# A lower bound from local energies: the out-of-plane π electrons of the molecule CC#CN=S

The molecule C₃H₃NS (SMILES CC#CN=S, with its heavy atoms numbered from the left). Bond lengths in Å: C2–C3 1.22; N–S 1.57. We keep 4 electrons in 4 atom-centred combinations of RHF/6-31G* orbitals, and freeze the other 40. They are 1 = p(C2), 2 = p(C3), 3 = p(N), 4 = p(S). Only the Coulomb integrals (pp|qq) are kept, and the mean field of the others is included in h. Off-diagonal elements of h that are smaller than 20 millihartree are dropped.

H = Σ h_pq E_pq + ½ Σ (pq|rs) (E_pq E_rs − δ_qr E_ps), where E_pq = a†_p↑ a_q↑ + a†_p↓ a_q↓. It is defined by these rounded integrals, in units of 10 millihartree, with h_pq = h_qp and (pq|rs) = (qp|rs) = (rs|pq). Any others are zero.
h11 = −97, h22 = −128, h33 = −145, h44 = −112, h12 = −20, h13 = 4, h23 = −16, h34 = −11
(11|11) = 64, (11|22) = 36, (11|33) = 20, (11|44) = 14, (22|22) = 64, (22|33) = 35, (22|44) = 19, (33|33) = 74, (33|44) = 30, (44|44) = 48

Proved bounds are rounded outwards, and the gaps between them come from the printed numbers. Means, estimates and other approximate numbers below are rounded one at a time, so a list of them can miss its exact total in the last digit, and one that shows as zero may just be small. The bounds and gains that are used to compare choices come from unrounded coefficients, so a proof with rounded ones can differ from them. Choices that are combined are tuned again together, so their gains do not simply add.

The aim is to bound the lowest energy E with two up and two down electrons from below, using only a guess at the sizes of the ground state's amplitudes.

## A trial state

For an upper bound use a Gutzwiller state ψ. Start from the determinant with these molecular orbitals, given as unnormalized combinations of orbitals 1 to 4:
two electrons in each of (10, 10, 5, −1) and (−1, 0, 3, 5)
Expand it in occupations of the original orbitals, and multiply each term by g_p for every doubly occupied p, with g = (0.5, 1, 0.7, 0.4).
Let z1 be the number of electrons in orbital 1 minus one, m1 its up electrons minus its down electrons, and so on. Summing exactly over the determinants of ψ gives, after rounding,
⟨z⟩ ≈ (−0.21, 0.12, −0.02, 0.10)
⟨z²⟩ ≈ (0.37, 0.40, 0.28, 0.25)
The off-diagonal elements of h contribute −63.148 to its energy and the rest of H −311.482, both rounded up, so E ≤ −374.63.

## One square for each pair of determinants

Choose any positive number u_I for each determinant I. If H connects I and J by the element t, take the vector v = u_J |I⟩ ± u_I |J⟩, with the sign of t. The nonnegative operator |t| v v†/(u_I u_J) has that same element, and has |t| u_J/u_I and |t| u_I/u_J on its diagonal. Subtracting one of these for every such pair leaves a diagonal operator, with the values
e_I = H_II − Σ_J |H_IJ| u_J/u_I, summed over J ≠ I.
So E is at least the lowest of these local energies, which is Barta's inequality. The off-diagonal elements of H are the h_pq, for an electron that moves between p and q. Measure the local energies from −328, the lowest H_II, and write a determinant by what each orbital holds.

Taking every u = 1 gives Gershgorin's bound.

The lowest local energies are those of these determinants, and of any with the same sum:
|↑↓↑↓⟩: 0 − 2·20 − 2·16 − 2·11 = −94
|↑↓↓↑⟩: 0 − 2·20 − 2·11 − 2·4 = −70
|02↑↓⟩: 17 − 2·20 − 2·11 − 16 − 4 = −65
So E ≥ −328 − 94 = −422. The mean local energy, weighted by u², is about −31.17.
That mean is the energy of u itself when the signs are ignored, so no choice of u can give a bound above it.

## Improving the guess

Raising u for a determinant raises its own local energy and lowers its neighbours'. So u should grow where the local energy is lowest. Take u to be a product of factors g^f, like a Jastrow factor, where each f is a simple function of the occupations. These are the families to try:
- each orbital's charge: z1, z2, z3, z4
- Gutzwiller factors: z1², z2², z3², z4²
- spins across the strong hops: m1 m2, m2 m3, m3 m4
- charges across the strong hops: z1 z2, z2 z3, z3 z4
- both ends of a strong hop charged: z1² z2², z2² z3², z3² z4²
- other pairs of charges: z1 z3, z1 z4, z2 z4
- other coupled spins: m1 m3
A family is promising if it accounts for much of the variation in the local energy. So each round shows the share of its variance, weighted by u², that a least-squares fit gains from the family. But the bound depends only on the lowest local energies, so a family helps only if it tells those determinants from their neighbours. The last column is the lowest local energy with that family added, when all the g are tuned to make it highest (computed, not proved). We take the best by that column, for up to four rounds. After each choice we tune the g with a preference for values near 1, round them, and then adjust them in steps of 0.01 to raise the bound. That preference, as well as the rounding, can leave the bound below the value in the table.

## Round 1

| family | share of the variance | lowest local energy |
| --- | --- | --- |
| each orbital's charge | 28% | −94.0 |
| Gutzwiller factors | 32% | −77.7 |
| spins across the strong hops | 26% | −70.1 |
| charges across the strong hops | 16% | −83.3 |
| both ends of a strong hop charged | 13% | −83.4 |
| other pairs of charges | 53% | −94.0 |
| other coupled spins | 1% | −81.1 |

Take spins across the strong hops. Tuning, rounding and adjusting the g gives
u = 0.95^(m1 m2) · 0.88^(m2 m3) · 0.79^(m3 m4)

The lowest local energies are those of these determinants, and of any with the same sum, where the ratios are shown rounded:
|↑↓↑↓⟩: 0 − 40·0.8360 − 32·0.6604 − 22·0.6952 ≈ −69.87
|↑↓↓↑⟩: 0 − 40·1.0795 − 22·0.8977 − 8·0.8528 ≈ −69.75
|0202⟩: 36 − 40·1.0526 − 32·1.1364 − 22·1.2658 ≈ −70.32
So E ≥ −328 − 70.32 = −398.32. The mean local energy, weighted by u², is about −35.63.

## Round 2

| family | share of the variance | lowest local energy |
| --- | --- | --- |
| each orbital's charge | 31% | −64.0 |
| Gutzwiller factors | 15% | −66.2 |
| charges across the strong hops | 17% | −63.0 |
| both ends of a strong hop charged | 4% | −63.2 |
| other pairs of charges | 43% | −58.6 |
| other coupled spins | 3% | −67.2 |

Take other pairs of charges. Tuning, rounding and adjusting the g gives
u = 0.82^(m1 m2) · 0.88^(m2 m3) · 0.7^(m3 m4) · 1.33^(z1 z3) · 1.51^(z1 z4) · 1.25^(z2 z4)

The lowest local energies are those of these determinants, and of any with the same sum, where the ratios are shown rounded:
|↑↓↓↑⟩: 0 − 40·0.9318 − 22·0.7955 − 8·0.4904 ≈ −58.70
|02↑↓⟩: 17 − 20·1.386 − 20·1.073 − 11·0.771 − 16·0.526 − 11·0.636 − 4·0.700 ≈ −58.87
|0202⟩: 36 − 40·1.1076 − 22·1.2975 − 32·0.6835 ≈ −58.72
So E ≥ −328 − 58.88 = −386.88. The mean local energy, weighted by u², is about −45.40.

## Round 3

| family | share of the variance | lowest local energy |
| --- | --- | --- |
| each orbital's charge | 54% | −57.1 |
| Gutzwiller factors | 8% | −55.8 |
| charges across the strong hops | 8% | −55.8 |
| both ends of a strong hop charged | 5% | −56.4 |
| other coupled spins | 8% | −57.1 |

Take Gutzwiller factors. Tuning, rounding and adjusting the g gives
u = 0.81^(m1 m2) · 0.88^(m2 m3) · 0.72^(m3 m4) · 1.31^(z1 z3) · 1.46^(z1 z4) · 1.37^(z2 z4) · 1.03^(z1²) · 0.99^(z2²) · 0.96^(z3²) · 0.83^(z4²)

The lowest local energies are those of these determinants, and of any with the same sum, where the ratios are shown rounded:
|0↑↓2⟩: 12 − 16·1.5010 − 20·0.9014 − 11·1.1344 − 16·0.4660 − 4·1.4784 ≈ −55.89
|02↑↓⟩: 17 − 20·1.3758 − 20·1.0654 − 16·0.5330 − 11·0.7052 − 11·0.4667 − 4·0.6711 ≈ −55.93
|0202⟩: 36 − 40·0.985 − 22·1.418 − 32·0.666 ≈ −55.91
So E ≥ −328 − 55.93 = −383.93. The mean local energy, weighted by u², is about −46.27.

## Round 4

| family | share of the variance | lowest local energy |
| --- | --- | --- |
| each orbital's charge | 62% | −51.2 |
| charges across the strong hops | 0% | −55.8 |
| both ends of a strong hop charged | 0% | −55.6 |
| other coupled spins | 0% | −55.8 |

Take each orbital's charge. Tuning, rounding and adjusting the g gives
u = 0.78^(m1 m2) · 0.89^(m2 m3) · 0.72^(m3 m4) · 1.58^(z1 z3) · 2.2^(z1 z4) · 1.64^(z2 z4) · 1.01^(z1²) · 0.93^(z2²) · 0.88^(z3²) · 0.89^(z4²) · 0.71^(z1) · 0.88^(z2) · 1.16^(z3) · 1.39^(z4)

The lowest local energies are those of these determinants, and of any with the same sum, where the ratios are shown rounded:
|↑↓↑↓⟩: 0 − 20·0.8082 − 20·0.5261 − 16·0.5392 − 11·0.6014 − 16·0.3103 − 11·0.4188 ≈ −51.50
|0↑↓2⟩: 12 − 16·1.43 − 20·0.89 − 11·1.02 − 16·0.37 − 4·1.34 ≈ −51.18
|0202⟩: 36 − 40·0.9350 − 22·1.2565 − 32·0.6984 ≈ −51.39
So E ≥ −328 − 51.51 = −379.51. The mean local energy, weighted by u², is about −50.45.

## Where the slack is

The bound is about 4.88 below the upper bound. In ψ the squares account for 3.88 of that, and local energies above the lowest for 1.00. A perfect u would make all the local energies equal, and give about −378.53 (computed, not proved), which is the lowest energy if every off-diagonal element of H is made negative. The rest of the way to E is the price of ignoring the signs, which can't all be favourable around every loop of moves.

## Result

So −379.51 ≤ E ≤ −374.63 is proved for this Hamiltonian. The window is 4.88 wide (about 49 millihartree). Diagonalizing in floating point gives E ≈ −375.00, which isn't part of the proof.

# The same method for one Ge–H σ bond and two unpaired electrons of triplet germene

Triplet germene (CH₄Ge, SMILES C=[GeH2]). Bond lengths in Å: Ge–H6 1.57. We keep 4 electrons in 4 atom-centred combinations of ROHF/def2-SVP orbitals of the triplet, and freeze the other 38. They are 1 = sp(Ge→H6), 2 = s(H6), 3 = sp(Ge), 4 = p(C). Only the Coulomb integrals (pp|qq) and the larger exchange integrals (pq|pq) are kept, and the mean field of the others is included in h. Off-diagonal elements of h that are smaller than 30 millihartree are dropped.

H = Σ h_pq E_pq + ½ Σ (pq|rs) (E_pq E_rs − δ_qr E_ps), where E_pq = a†_p↑ a_q↑ + a†_p↓ a_q↓. It is defined by these rounded integrals, in units of 5 millihartree, with h_pq = h_qp and (pq|rs) = (qp|rs) = (rs|pq). Any others are zero.
h11 = −243, h22 = −263, h33 = −225, h44 = −203, h12 = −53, h13 = −14, h14 = −14
(11|11) = 92, (11|22) = 75, (11|33) = 67, (11|44) = 47, (22|22) = 151, (22|33) = 48, (22|44) = 38, (33|33) = 81, (33|44) = 45, (44|44) = 107
(13|13) = 6

The aim is to bound the lowest energy E with three up and one down electron from below, using only a guess at the sizes of the ground state's amplitudes.

## A trial state

For an upper bound use a Gutzwiller state ψ. Start from the determinant with these molecular orbitals, given as unnormalized combinations of orbitals 1 to 4:
two electrons in (15, 20, 3, 3)
one up electron in each of (1, −4, 20, 0) and (0, −3, 0, 20)
Expand it in occupations of the original orbitals, and multiply each term by g_p for every doubly occupied p, with g = (1, 0.65, 0.95, 0.7).
Summing exactly over the determinants of ψ gives, after rounding,
⟨z⟩ ≈ (−0.08, 0.08, 0.00, 0.00)
⟨z²⟩ ≈ (0.41, 0.40, 0.04, 0.02)
The off-diagonal elements of h contribute −109.369 to its energy and the rest of H −597.829, both rounded up, so E ≤ −707.19.

## One square for each pair of determinants

The off-diagonal elements of H are the h_pq, for an electron that moves between p and q, and the exchange integrals (pq|pq), for two opposite spins that change places or a pair that moves. Measure the local energies from −620, the lowest H_II, and write a determinant by what each orbital holds.

Taking every u = 1 gives Gershgorin's bound.

The lowest local energies are those of these determinants, and of any with the same sum:
|↑↓↑↑⟩: 0 − 2·53 = −106
|↓↑↑↑⟩: 6 − 2·53 − 4·14 − 6 = −162
|02↑↑⟩: 34 − 2·53 − 2·14 = −100
So E ≥ −620 − 162 = −782. The mean local energy, weighted by u², is about −38.69.

## Improving the guess

Take u to be a product of factors g^f, like a Jastrow factor, where each f is a simple function of the occupations. These are the families to try:
- each orbital's charge: z1, z2, z3, z4
- Gutzwiller factors: z1², z2², z3², z4²
- each orbital's spin: m1, m2, m3, m4
- spins across the strong hops: m1 m2
- charges across the strong hops: z1 z2
- both ends of a strong hop charged: z1² z2²
- other pairs of charges: z1 z3, z1 z4, z2 z3, z3 z4
- other coupled spins: m1 m3, m1 m4
The last column is the lowest local energy with that family added, when all the g are tuned to make it highest (computed, not proved).

## Round 1

| family | share of the variance | lowest local energy |
| --- | --- | --- |
| each orbital's charge | 3% | −162.0 |
| Gutzwiller factors | 70% | −102.8 |
| each orbital's spin | 71% | −112.3 |
| spins across the strong hops | 42% | −127.0 |
| charges across the strong hops | 10% | −138.4 |
| both ends of a strong hop charged | 10% | −138.4 |
| other pairs of charges | 35% | −127.1 |
| other coupled spins | 20% | −128.7 |

Take Gutzwiller factors. Tuning, rounding and adjusting the g gives
u = 1.23^(z1²) · 0.66^(z2²) · 0.3^(z3²) · 0.2^(z4²)

The lowest local energies are those of these determinants, and of any with the same sum, where the ratios are shown rounded:
|↓↑↑↑⟩: 6 − 106·0.8118 − 28·0.3690 − 28·0.2460 − 6·1.0000 ≈ −103.27
|0↑2↑⟩: 9 − 28·2.7100 − 53·0.5366 − 6·1.0000 − 14·0.1626 ≈ −103.60
|02↑↑⟩: 34 − 106·1.231831 − 14·0.243902 − 14·0.162602 ≈ −102.27
So E ≥ −620 − 103.6 = −723.6. The mean local energy, weighted by u², is about −62.78.

## Round 2

| family | share of the variance | lowest local energy |
| --- | --- | --- |
| each orbital's charge | 4% | −96.7 |
| each orbital's spin | 79% | −95.2 |
| spins across the strong hops | 77% | −101.4 |
| charges across the strong hops | 0% | −102.8 |
| both ends of a strong hop charged | 0% | −102.8 |
| other pairs of charges | 0% | −102.5 |
| other coupled spins | 2% | −97.8 |

Take each orbital's spin. Tuning, rounding and adjusting the g gives
u = 1.06^(z1²) · 0.81^(z2²) · 0.71^(z3²) · 0.56^(z4²) · 0.58^(m1) · 0.61^(m2) · 1.57^(m3) · 1.8^(m4)

The lowest local energies are those of these determinants, and of any with the same sum, where the ratios are shown rounded:
|↑↓↑↑⟩: 0 − 106·0.903 ≈ −95.72
|0↑2↑⟩: 9 − 14·3.5967 − 53·0.7266 − 14·0.4909 − 6·1.0000 − 14·0.1702 ≈ −95.12
|02↑↑⟩: 34 − 53·1.2249 − 53·1.1074 − 14·0.2474 − 14·0.1702 ≈ −95.46
So E ≥ −620 − 95.72 = −715.72. The mean local energy, weighted by u², is about −86.73.

## Round 3

| family | share of the variance | lowest local energy |
| --- | --- | --- |
| each orbital's charge | 53% | −89.1 |
| spins across the strong hops | 1% | −94.6 |
| charges across the strong hops | 1% | −94.6 |
| both ends of a strong hop charged | 1% | −94.6 |
| other pairs of charges | 1% | −94.0 |
| other coupled spins | 1% | −94.0 |

Take each orbital's charge. Tuning, rounding and adjusting the g gives
u = 0.8^(z2²) · 0.67^(z3²) · 0.53^(z4²) · 0.58^(m1) · 0.6^(m2) · 1.56^(m3) · 1.86^(m4) · 0.93^(z1) · 1.04^(z2) · 1.09^(z3) · 0.94^(z4)

The lowest local energies are those of these determinants, and of any with the same sum, where the ratios are shown rounded:
|02↑↑⟩: 34 − 53·1.15633 − 53·1.08053 − 14·0.21254 − 14·0.16351 ≈ −89.82
|↑↑02⟩: 60 − 14·5.9864 − 14·4.7051 ≈ −89.68
|20↑↑⟩: 65 − 53·1.44605 − 53·1.35125 − 14·0.29196 − 14·0.16705 ≈ −89.68
So E ≥ −620 − 89.82 = −709.82. The mean local energy, weighted by u², is about −87.87.

## Round 4

| family | share of the variance | lowest local energy |
| --- | --- | --- |
| spins across the strong hops | 3% | −88.5 |
| charges across the strong hops | 3% | −88.5 |
| both ends of a strong hop charged | 3% | −88.5 |
| other pairs of charges | 6% | −88.2 |
| other coupled spins | 6% | −88.2 |

Take other coupled spins. Tuning, rounding and adjusting the g gives
u = 1.22^(z1²) · 0.66^(z2²) · 0.63^(z3²) · 0.57^(z4²) · 0.74^(m1) · 0.45^(m2) · 1.48^(m3) · 2.03^(m4) · 0.93^(z1) · 1.04^(z2) · 1.08^(z3) · 0.96^(z4) · 0.81^(m1 m3) · 0.73^(m1 m4)

The lowest local energies are those of these determinants, and of any with the same sum, where the ratios are shown rounded:
|↓↑↑↑⟩: 6 − 53·0.8756 − 53·0.7001 − 14·0.2639 − 14·0.1957 − 14·0.1547 − 14·0.1452 − 6·0.1332 ≈ −88.94
|0↑2↑⟩: 9 − 14·3.7895 − 53·0.5807 − 14·0.5049 − 6·0.7415 − 14·0.1650 ≈ −88.66
|0↑↑2⟩: 47 − 14·6.4630 − 53·0.6444 − 14·0.5635 − 14·0.2223 ≈ −88.64
So E ≥ −620 − 88.95 = −708.95. The mean local energy, weighted by u², is about −88.12.

## Where the slack is

The bound is about 1.76 below the upper bound. In ψ the squares account for 1.02 of that, and local energies above the lowest for 0.73. Rounding accounts for the remaining 0.01. A perfect u would make all the local energies equal, and give about −708.17 (computed, not proved), which is the lowest energy if every off-diagonal element of H is made negative. The rest of the way to E is the price of ignoring the signs, which can't all be favourable around every loop of moves.

## Result

So −708.95 ≤ E ≤ −707.19 is proved for this Hamiltonian. The window is 1.76 wide (about 8.8 millihartree). Diagonalizing in floating point gives E ≈ −707.44, which isn't part of the proof.